Order of two Bloch levels at Γ in a rectangular lattice with plane group p2gg

A particle in the infinite continuum has H = −∇² + V, with

V = 0.6 C₁ + 0.4 C₂ − 0.4 C₃
C₁ = cos x cos y
C₂ = sin 2x sin y
C₃ = cos 2y

The coordinates are the phases bᵢ·r of the cell's reciprocal basis, so ∇² = ∂x² + 2∂y², with energies in units of ħ²b₁²/2m. Reciprocal vectors G = (h, j) have integer entries, and |G|² = h² + 2j².

At Bloch vector k = (0, 0), sector A is even under (x, y) → (−x, −y), and odd under (−x + π, y + π). Sector B is even under (−x + π, y + π), and odd under (−x, −y). Bound their lowest levels, E_A and E_B, and Δ = E_B − E_A.

Bounds are rounded outwards (lower ones down, upper ones up). Percentages and bounds on Δ come from the printed numbers.

Term by term V ≥ −(0.6×1 + 0.4×1 + 0.4×1) = −1.4, and subdividing the cell proves V ≥ v = −1.01.

Sector A has symmetrized waves of kinetic energy 1, 2, 3, …, of which eight are needed.

function | kinetic energy t | mean square
f₁ = cos x | 1 | 1/2
f₂ = cos y | 2 | 1/2
f₃ = sin x sin y | 3 | 1/4
f₄ = cos 2x cos y | 6 | 1/4
f₅ = cos x cos 2y | 9 | 1/4
f₆ = sin 3x sin y | 11 | 1/4
f₇ = sin 2x sin 2y | 12 | 1/4
f₈ = cos 3y | 18 | 1/2

C₁f₁ = (1/2) f₂ + (1/2) f₄
C₂f₁ = (1/2) f₃ + (1/2) f₆
C₃f₁ = f₅
Vf₁ = 0.3 f₂ + 0.2 f₃ + 0.3 f₄ − 0.4 f₅ + 0.2 f₆
C₁f₂ = (1/2) f₁ + (1/2) f₅
C₂f₂ = (1/2) f₇
C₃f₂ = (1/2) f₂ + (1/2) f₈
Vf₂ = 0.3 f₁ − 0.2 f₂ + 0.3 f₅ + 0.2 f₇ − 0.2 f₈

So f₁ has energy θ = 1, and squared couplings (after normalization) w₂ = 0.3² = 0.09, w₃ = 0.2²/2 = 0.02, w₄ = 0.3²/2 = 0.045, w₅ = 0.4²/2 = 0.08 and w₆ = 0.2²/2 = 0.02. Orthogonal to f₁ and f₂, H ≥ t + v ≥ 3 − 1.01 = 1.99. So E = 0.856 is a lower bound if the Schur complement of H − E on f₁ and f₂ is nonnegative. Each other function lowers that by at most the product of its couplings over t + v − E, which leaves 1/2 × [[a, b], [b, c]], with
a = 0.144 − 0.02/1.134 − 0.045/4.134 − 0.08/7.134 − 0.02/9.134 ≥ 0.102
c = 0.944 − 0.045/7.134 − 0.02/10.134 − 0.04/16.134 ≥ 0.9332
|b| = |0.3 + 0.06/7.134| ≤ 0.3085
As a > 0 and ac ≥ b², E_A ≥ 0.856. From above, f₁ + u f₂ has energy (1 + 0.6 u + 1.8 u²)/(1 + u²), and u = −0.33 gives E_A ≤ 0.901.

Sector B starts at t = 1, 3, 6, …, of which ten are needed.

function | t | mean square
g₁ = sin x | 1 | 1/2
g₂ = cos x sin y | 3 | 1/4
g₃ = sin 2x cos y | 6 | 1/4
g₄ = sin 2y | 8 | 1/2
g₅ = sin 3x | 9 | 1/2
g₆ = sin x cos 2y | 9 | 1/4
g₇ = cos 3x sin y | 11 | 1/4
g₈ = cos 2x sin 2y | 12 | 1/4
g₉ = sin 3x cos 2y | 17 | 1/4
g₁₀ = cos x sin 3y | 19 | 1/4

C₁g₁ = (1/2) g₃
C₂g₁ = (1/2) g₂ − (1/2) g₇
C₃g₁ = g₆
Vg₁ = 0.2 g₂ + 0.3 g₃ − 0.4 g₆ − 0.2 g₇
C₁g₂ = (1/4) g₄ + (1/4) g₈
C₂g₂ = (1/4) g₁ + (1/4) g₅ − (1/4) g₆ − (1/4) g₉
C₃g₂ = −(1/2) g₂ + (1/2) g₁₀
Vg₂ = 0.1 g₁ + 0.2 g₂ + 0.15 g₄ + 0.1 g₅ − 0.1 g₆ + 0.15 g₈ − 0.1 g₉ − 0.2 g₁₀

Here θ = 1, and w₂ = 0.2²/2 = 0.02, w₃ = 0.3²/2 = 0.045, w₆ = 0.4²/2 = 0.08 and w₇ = 0.2²/2 = 0.02. Keeping g₁ and g₂, with E = 0.9666 below 6 − 1.01:
a = 0.0334 − 0.045/4.0234 − 0.08/7.0234 − 0.02/9.0234 ≥ 0.0086
c = 1.1167 − 0.0225/6.0234 − 0.015/7.0234 − 0.01125/10.0234 − 0.005/15.0234 − 0.02/17.0234 ≥ 1.10819
|b| = |0.1 − 0.02/7.0234| ≤ 0.09716
As a > 0 and ac ≥ b², E_B ≥ 0.9666. From above, g₁ + u g₂ has energy (1 + 0.2 u + 1.6 u²)/(1 + 0.5 u²), and u = −0.091 gives E_B ≤ 0.9910.

So far 0.0656 ≤ Δ ≤ 0.135, which already puts A lower. Now let P project on a sector's n functions of least kinetic energy, listed above or not. Ritz's upper bound ignores the rest. Schur's lower bound keeps the couplings to them, but lowers V to −1.01 among them. Aronszajn's lowers W = V + 1.01 ≥ 0 to WP(PWP)⁻¹PW, and also bounds the second level, which Temple's inequality needs.

sector | n | Ritz (upper) | Schur | Aronszajn | Temple | (upper − best lower)/splitting | time
A | 1 | 1.00 | 0.67 | 0.72 | 0.15 | 275% | 3 ms
A | 3 | 0.893 | 0.864 | 0.865 | 0.718 | 28% | 5 ms
A | 7 | 0.86855 | 0.86789 | 0.86790 | 0.85990 | 0.64% | 4 ms
A | 17 | 0.8679480 | 0.8679450 | 0.8679451 | 0.8678613 | 0.0028% | 10 ms
A | 38 | 0.86794518 | 0.86794517 | 0.86794517 | 0.86794516 | 9.8×10⁻⁶% | 12 ms
B | 1 | 1.000 | 0.955 | 0.957 | 0.839 | 42% | 3 ms
B | 3 | 0.982 | 0.967 | 0.968 | 0.935 | 14% | 2 ms
B | 7 | 0.969770 | 0.969733 | 0.969733 | 0.969474 | 0.036% | 2 ms
B | 16 | 0.9697371 | 0.9697353 | 0.9697353 | 0.9697138 | 0.0018% | 3 ms

Hence 0.10179012 ≤ Δ ≤ 0.10179193, and A is lower. Among all the levels at this k (uncertified), E_A is band 2 and E_B is band 3.

First-order perturbation theory gives Δ = 0, missing the splitting. Second order gives 1 − 0.09/1 − 0.02/2 − 0.045/5 − 0.08/8 − 0.02/10 ≈ 0.87900 for A, which is provably too high, by about 11% of |Δ|. For B it gives 1 − 0.02/2 − 0.045/5 − 0.08/8 − 0.02/10 ≈ 0.96900, which is provably too low, by about 0.72% of |Δ|.

Against E_A ≈ 0.8679452, at n = 7 the Ritz value, 0.8685479, is 0.0006027 too high and the Schur bound, 0.8678937, is 0.0000515 too low. The omitted part of the state has mean kinetic energy 15 and mean potential 0.1 (uncertified), where the bound assumes −1.01. Giving every omitted function the least of their kinetic energies, 12, makes the Schur bound 0.8676697, which multiplies its error by 5.3. Using the floor −1.4 instead makes the Schur bound 0.8678729, which multiplies its error by 1.4.